Temple's inequality by Wick ordering in three dimensions

(a) A particle in three dimensions has H = −∇² + V with V = x⁴ + x²y²/2 + x²z² + y⁴/5 + y²z²/2 + z⁴/5 + x² + z² (ħ²/2m = 1). E₀ is its lowest energy. Enclose E₀ from the mean and variance of H in a Gaussian.
(b) As in (a), with V = x⁴ + x²y²/2 + x²z² + y⁴/5 + y²z²/2 + z⁴/5 + x² + 4y² + z².

Bounds are rounded outwards (lower ones down, upper ones up), and energy variances are rounded up. Gaps and percentages come from the rounded numbers as printed.

(a) The ground state is unchanged by every reversal of coordinates that keeps V; let E₁ be the next such level. With V₀ = 25x²/9 + y² + 16z²/9,
  V − V₀ = (x² + y²/4 + z²/4 − 8/9)² + (11/80)(y² + 5z²/11 − 200/99)² + (6/55)(z² − 10/27)² + x²z²/2 + y²z²/4 − 332/243
V₀'s first such excited state is the one that grows as y² times its Gaussian, at 5/3 + 1 + 4/3 + 2 + 2 = 8, so E₁ ≥ 8 − 332/243 > 33/5 = ρ. If E₁ ≥ ρ, then (H − E₀)(H − ρ) ≥ 0, so a state of mean energy η < ρ and variance σ² gives Temple's bounds η − σ²/(ρ − η) ≤ E₀ ≤ η.

If a Gaussian φ² gives x the variance α, the Wick powers :x²: = x² − α, :x³: = x³ − 3αx and :x⁴: = x⁴ − 6αx² + 3α² are orthogonal, with ⟨(:xⁿ:)²⟩ = n!αⁿ. Mixed powers are their products. In them, the constant term of Hφ/φ is η and the rest gives σ².

Take φ = e^(−x² − y²/2 − z²), with variances (1/4, 1/2, 1/4). Then
  Hφ/φ = x⁴ + x²y²/2 + x²z² + y⁴/5 + y²z²/2 + z⁴/5 − 3x² − y² − 3z² + 5
    = :x⁴: + (1/2):x²y²: + :x²z²: + (1/5):y⁴: + (1/2):y²z²: + (1/5):z⁴: − :x²: − (3/20):y²: − (11/5):z²: + 57/16
  σ² = (3/32) + (1/2)²(1/16) + (1/64) + (1/5)²(3/2) + (1/2)²(1/16) + (1/5)²(3/32) + (1/8) + (3/20)²(1/2) + (11/5)²(1/8) ≤ 0.946
with 64% of that from :z²:. So η = 57/16 and E₀ ≥ 57/16 − 0.946/(33/5 − 57/16) > 3.251.

Take φ = e^(−7x²/8 − y²/2 − 3z²/4), with variances (2/7, 1/2, 1/3). Then
  Hφ/φ = x⁴ + x²y²/2 + x²z² + y⁴/5 + y²z²/2 + z⁴/5 − 33x²/16 − y² − 5z²/4 + 17/4
    = :x⁴: + (1/2):x²y²: + :x²z²: + (1/5):y⁴: + (1/2):y²z²: + (1/5):z⁴: + (79/336):x²: − (19/210):y²: − (11/35):z²: + 6773/1960
  σ² = (384/2401) + (1/2)²(4/49) + (16/441) + (1/5)²(3/2) + (1/2)²(1/9) + (1/5)²(8/27) + (79/336)²(8/49) + (19/210)²(1/2) + (11/35)²(2/9) ≤ 0.352
with 45% of that from :x⁴:. So η = 6773/1960 and E₀ ≥ 6773/1960 − 0.352/(33/5 − 6773/1960) > 3.343.

So 3.343 ≤ E₀ ≤ 3.456, a gap of 3.3% of the zero-point energy. Numerically (uncertified) E₀ ≈ 3.4281. On the same scale the lower bounds 3.251 and 3.343 miss it by 5.2% and 2.5%, and the upper bounds 3.563 and 3.456 by 3.9% and 0.81%.

(b) With V₀ = 4x² + 4y² + 9z²/4,
  V − V₀ = (x² + y²/8 + 3z²/8 − 3/2)² + (59/320)(y² − 15z²/59 + 20/59)² + (14/295)(z² − 55/56)² + x²y²/4 + x²z²/4 + y²z²/2 + y²/4 − 519/224
V₀'s first such excited state is the one that grows as z² times its Gaussian, at 2 + 2 + 3/2 + 3 + 3 = 23/2, so E₁ ≥ 23/2 − 519/224 > 91/10 = ρ.

Take φ = e^(−x² − y² − z²/2), with variances (1/4, 1/4, 1/2). Then
  Hφ/φ = x⁴ + x²y²/2 + x²z² + y⁴/5 + y²z²/2 + z⁴/5 − 3x² + 5
    = :x⁴: + (1/2):x²y²: + :x²z²: + (1/5):y⁴: + (1/2):y²z²: + (1/5):z⁴: − (7/8):x²: + (27/40):y²: + (39/40):z²: + 155/32
  σ² = (3/32) + (1/2)²(1/64) + (1/16) + (1/5)²(3/32) + (1/2)²(1/16) + (1/5)²(3/2) + (7/8)²(1/8) + (27/40)²(1/8) + (39/40)²(1/2) ≤ 0.868
with 55% of that from :z²:. So η = 155/32 and E₀ ≥ 155/32 − 0.868/(91/10 − 155/32) > 4.639.

Take φ = e^(−9x²/10 − 21y²/20 − 7z²/10), with variances (5/18, 5/21, 5/14). Then
  Hφ/φ = x⁴ + x²y²/2 + x²z² + y⁴/5 + y²z²/2 + z⁴/5 − 56x²/25 − 41y²/100 − 24z²/25 + 53/10
    = :x⁴: + (1/2):x²y²: + :x²z²: + (1/5):y⁴: + (1/2):y²z²: + (1/5):z⁴: − (17/175):x²: + (1217/6300):y²: − (212/1575):z²: + 62897/13230
  σ² = (625/4374) + (1/2)²(625/35721) + (625/15876) + (1/5)²(5000/64827) + (1/2)²(625/21609) + (1/5)²(1875/4802) + (17/175)²(25/162) + (1217/6300)²(50/441) + (212/1575)²(25/98) ≤ 0.223
with 64% of that from :x⁴:. So η = 62897/13230 and E₀ ≥ 62897/13230 − 0.223/(91/10 − 62897/13230) > 4.702.

So 4.702 ≤ E₀ ≤ 4.755, a gap of 1.1% of the zero-point energy. Numerically (uncertified) E₀ ≈ 4.7395. On the same scale the lower bounds 4.639 and 4.702 miss it by 2.1% and 0.79%, and the upper bounds 4.844 and 4.755 by 2.2% and 0.33%.